Making a bootstrap see the offset charge of a loop of three Josephson junctions

Superconducting islands 1 and 2 and the ground, 0, are joined by the junctions 1–0, 1–2 and 2–0. A junction of the default area, 1, has capacitance C and Josephson energy 1, in units of e²/2C. H = 4(n − g)ᵀc⁻¹(n − g) + V, where c is the capacitance matrix in units of C, nⱼ = −i ∂/∂φⱼ counts Cooper pairs, with no cut-off, the offset charges are g = (0.4, 0.5), and
  V = −cos φ₁ − cos φ₂ − cos(φ₁ − φ₂).
Bound the ground energy E₀.

Bounds, including those on the charging energy, ε and the shift, are rounded outwards (lower ones down, upper ones up). Gaps and percentages come from the printed numbers.

Here c = [2, −1; −1, 2], so the charging energy at g = 0 is (8n₁² + 8n₁n₂ + 8n₂²)/3. With the offsets it is (200n₁² + 200n₁n₂ + 200n₂² − 260n₁ − 280n₂ + 122)/75. With uⱼ = exp(iφⱼ), n − g has the same commutators as n, so squares alone can't prove more than the ground energy at g = 0. But charges are integers, which makes each of these products P nonnegative:
  n₁(n₁ − 1), n₂(n₂ − 1), (n₁ + n₂)(n₁ + n₂ − 1), (n₁ − n₂)(n₁ − n₂ + 1)

Subtracting
  0.4n₁(n₁ − 1) + 0.7n₂(n₂ − 1)
leaves the charging energy (340n₁² + 400n₁n₂ + 295n₂² − 460n₁ − 455n₂ + 244)/150, which is at least 0.2698 for all real n. Its offset can only raise the energy, so E₀ ≥ 0.2698 + min ε, where ε is the local energy of any exp F under (68n₁² + 80n₁n₂ + 59n₂²)/30 + V. Take
  F = 0.3 cos φ₁ + 0.35 cos φ₂ + 0.44 cos(φ₁ − φ₂)
  ∂₁F = −0.3 sin φ₁ − 0.44 sin(φ₁ − φ₂)
  ∂₂F = −0.35 sin φ₂ + 0.44 sin(φ₁ − φ₂)
  ε = (−224467 − 250520 cos φ₁ − 260920 cos φ₂ + 61200 cos 2φ₁ + 84000 cos(φ₁ + φ₂) − 270400 cos(φ₁ − φ₂) + 72275 cos 2φ₂ + 73920 cos(2φ₁ − φ₂) + 58520 cos(φ₁ − 2φ₂) + 90992 cos(2φ₁ − 2φ₂))/600000
A sum of squares proves ε ≥ −1.22, so E₀ ≥ −0.9502. On the charge states (−1, 1), (0, 0), (0, 1), (1, 0), (1, 1),
  H = [302/75, −0.5, −0.5, 0, 0; −0.5, 122/75, −0.5, −0.5, 0; −0.5, −0.5, 0.56, −0.5, −0.5; 0, −0.5, −0.5, 62/75, −0.5; 0, 0, −0.5, −0.5, 182/75],
and the vector (0.17, 0.5, 1, 0.79, 0.32) gives E₀ ≤ −0.33.

Level L imposes ⟨O†O⟩ ≥ 0 on products of up to L of V's exponentials, or up to L − 1 and one charge, and ⟨O†PO⟩ ≥ 0 on products of up to L − 1. The duals are checked exactly. The gap is the distance to the best upper bound, relative to the shift E₀(g) − E₀(0) ≈ 0.165.

L | free moments | lower bound without P | with P | gap | seconds
1 | 20 | −1.02 | −0.95 | 2.6 | 0.02
2 | 98 | −0.7102 | −0.5496 | 0.20 | 0.3
3 | 248 | −0.6832 | −0.5204 | 0.019 | 8

A trial state with all |nⱼ| ≤ 15 gives E₀ ≤ −0.5172. At g = 0, the last bound without P and a similar trial state put E₀(0) in [−0.6832, −0.6821], so the shift lies in [0.1617, 0.1660]. At level 2 the heaviest term with P is about 0.89 O†PO, with P = n₂(n₂ − 1) and O ≈ 1 + 0.2u₁ − 0.1u₂ − 0.1u₂⁻¹ − 0.1u₁⁻¹ − 0.1u₁u₂⁻¹ − 0.1u₁⁻¹u₂, rounded to tenths and without any smaller terms.

kept at level 2 (selected cases) | lower bound | part of the full gain
no P | −0.7102 | 0%
only ⟨P⟩ ≥ 0 | −0.6796 | 19.1%
only single islands' P | −0.5510 | 99.1%
only P = n₁(n₁ − 1) | −0.6078 | 63.8%
only P = n₂(n₂ − 1) | −0.5936 | 72.6%
only P = (n₁ + n₂)(n₁ + n₂ − 1) | −0.7062 | 2.5%
everything | −0.5496 | 100%

The last optimum without P has ⟨n⟩ = g, and its least ⟨P⟩ is ⟨n₂(n₂ − 1)⟩ = −0.083, which no integer charge allows.

As the first offset varies:

g₁ | E₀, from level 2 and a trial state
0 | [−0.544, −0.516]
0.1 | [−0.550, −0.517]
0.2 | [−0.555, −0.518]
0.3 | [−0.555, −0.518]